Quantum Max Cut on a tree with 6 vertices, with weights

On 6 qubits, hᵢⱼ = (1 − SWAPᵢⱼ)/2 projects on a singlet. Bound the top eigenvalue λ of Σ w hᵢⱼ over the 5 edges:
w = 2 on 1–2
w = 1 on 2–3, 3–4, 3–5, 3–6

Bounds are rounded outwards (lower ones down, upper ones up). Percentages come from the printed bounds, and the share of λ that the matching achieves is rounded down.

Any state's score bounds λ from below. A maximum cut, {1,3} | {2,4,5,6}, takes every edge, and scores 6/2 as a product state. Singlets on the matching 1–2, 3–4 leave 1/4 on the other edges, and score 3 + 3/4 = 3.75.

From above, a star of d edges has Σh ≤ (d+1)/2, so the positive parts of 2⟨h⟩ − 1 form a fractional matching. Its dual, yᵢ + yⱼ ≥ w with y = 2 on {1} and 1 on {3} (0 elsewhere), gives λ ≤ (6 + 3)/2 = 4.5.

Squares of Hermitian operators are nonnegative, and expand by h² = h and {hᵢⱼ, hᵢₖ} = (hᵢⱼ + hᵢₖ − hⱼₖ)/2.
  (6 − 5h₁₂ − 2h₂₃)² = 36 − 30h₁₂ − 15h₂₃ − 5h₁₃, weight 2
  (2 − (h₃₄ + h₃₅ + h₃₆))² = 4 − 2(h₃₄ + h₃₅ + h₃₆) − 0.5(h₄₅ + h₄₆ + h₅₆), weight 15
The weighted sum is ≥ 0, with constant 2×36 + 15×4 = 132. Dropping non-edges, each coefficient of −h should reach 30w:
  1–2: 2×30 = 60
  2–3: 2×15 = 30
  3–4, 3–5, 3–6: 15×2 = 30
So λ ≤ 132/30 = 4.4.

Diagonalization certifies 4.31211 ≤ λ ≤ 4.31212. Measured from the lower end, the stars are 4.4% off and these squares 2.0%. At level k of a hierarchy, a semidefinite program finds the best sum of squares of degree-k polynomials in Paulis or swaps:
  Pauli level 1 (7 moments): λ ≤ 6.0001, 39% off
  swap level 1 (19 moments): λ ≤ 4.3153, 0.074% off
  Pauli level 2 (19 moments): λ ≤ 4.31262, 0.012% off
  swap level 2 (23 moments): λ ≤ 4.31212, <0.001% off

Uncertified ⟨h⟩ at swap level 1 (in brackets, the top eigenstate), for one edge of each symmetry class: 0.98 (0.98) on 1–2, 0.39 (0.38) on 2–3, 0.66 (0.66) on 3–4.

Total spin 3 scores 0. For each lower total spin S, the top eigenvalue, and its bound from swap level 1 with ⟨hS²⟩ = S(S+1)⟨h⟩ imposed:
  S = 2, irrep [5,1], dimension 6 − 1 = 5: x/2 ≈ 2.725, where x² − 6x + 3 = 0; bound 2.725
  S = 1, irrep [4,2], dimension 15 − 6 = 9: x/2 ≈ 4.312, where x³ − 14x² + 51x − 40 = 0; bound 4.313
  S = 0, irrep [3,3], dimension 20 − 15 = 5: x/2 ≈ 3.823, where x² − 10x + 18 = 0; bound 3.823
Only S = 1 has a bound reaching λ.

By the printed squares alone, the matching achieves 3.75/4.4 ≥ 85.2% of λ.